Thermal magnetization of the spin-½ anisotropic XY ferromagnet in a field on the quartz net with two types of bond at T = 16

The infinite quartz net has sites A, B and C in each cell (x,y,z). With a bare letter meaning cell 0, the bonds of type 1 are the translates of A–B, A–B(−1,0,0), A–C(−1,0,−1) and A–C(0,−1,−1); those of type 2 are the translates of B–C and B–C(0,−1,0). Each site has Pauli matrices X, Y, Z, and H is the sum of −2 XᵢXⱼ − YᵢYⱼ over bonds of type 1, −XᵢXⱼ − (1/2) YᵢYⱼ over bonds of type 2 and −Zᵢ over sites. Bound ⟨Z₁⟩, where spin 1 is on A, in any equilibrium state at temperature T = 16 that has all of H's symmetries.

Bounds are rounded outwards (lower ones down, upper ones up), unless marked "about". Gaps come from the printed numbers.

In equilibrium no local operator a can lower the free energy, which gives the energy–entropy balance ⟨a†[H,a]⟩/T ≥ ⟨a†a⟩ ln(⟨a†a⟩/⟨aa†⟩). The right side is convex, and so at least its tangent (1 + t)⟨a†a⟩ − c⟨aa†⟩ whenever c ≥ eᵗ.

Number the nearby sites 2 = B, 3 = B(−1,0,0), 4 = C(−1,0,−1), 5 = C(0,−1,−1), 6 = A(1,0,0), 7 = C, 8 = C(0,−1,0). Then [H, X₁] = 2iZ₁Y₂ + 2iZ₁Y₃ + 2iZ₁Y₄ + 2iZ₁Y₅ − 2iY₁ and [H, Z₁] = 4iY₁X₂ − 2iX₁Y₂ + 4iY₁X₃ − 2iX₁Y₃ + 4iY₁X₄ − 2iX₁Y₄ + 4iY₁X₅ − 2iX₁Y₅, and so on. Symmetry, with complex conjugation, reduces the averages needed below to m₁ = ⟨Z₁⟩, m₂ = ⟨X₁X₂⟩ and m₃ = ⟨Y₁Y₂⟩. Each inequality is scaled to whole numbers.

For a lower bound:
a = X₁ + iY₁ has ⟨a†a⟩ = 2 − 2m₁, ⟨aa†⟩ = 2 + 2m₁ and ⟨a†[H,a]⟩ = −4 + 4m₁ + 16m₂ + 8m₃, and with t = 1/2, c = 5/3 gives 1 + 79m₁ + 12m₂ + 6m₃ ≥ 0.
As no m exceeds 1 in size, m₁ ≥ −19/79, about −0.241.

For an upper bound:
a = X₁ − iY₁ has ⟨a†a⟩ = 2 + 2m₁, ⟨aa†⟩ = 2 − 2m₁ and ⟨a†[H,a]⟩ = 4 + 4m₁ + 16m₂ + 8m₃, and with t = 1/2, c = 5/3 gives 7 − 73m₁ + 12m₂ + 6m₃ ≥ 0.
As no m exceeds 1 in size, m₁ ≤ 25/73, about 0.342.

Imposing this for every a on k connected sites, at 12 equally spaced t up to ±0.6875, with stationarity and positive density matrices on k + 1 sites, is a semidefinite program. Gaps are relative to the last interval's midpoint, 0.0610.
k | shapes of k sites | unknown averages | m₁ ≥ | m₁ ≤ | gap | time
1 | 2 | 8 | −0.219 | 0.301 | 852% | 0.1 s
2 | 2 | 68 | 0.016 | 0.106 | 148% | 0.4 s
3 | 7 | 680 | 0.029 | 0.093 | 105% | 24 s

At k = 3, the range is [−1.000, 1.000] without the balance inequalities, [0.027, 0.136] with only the negative t, [0.028, 0.094] with only the positive t, and [0.025, 0.093] with four t up to ±0.5625. Leaving out stationarity gives [0.027, 0.096]. At other temperatures, with the t spaced to suit, it is [0.013, 0.018] at T = 64, [0.023, 0.040] at T = 32, [−0.013, 0.229] at T = 8 and [−0.166, 0.458] at T = 4.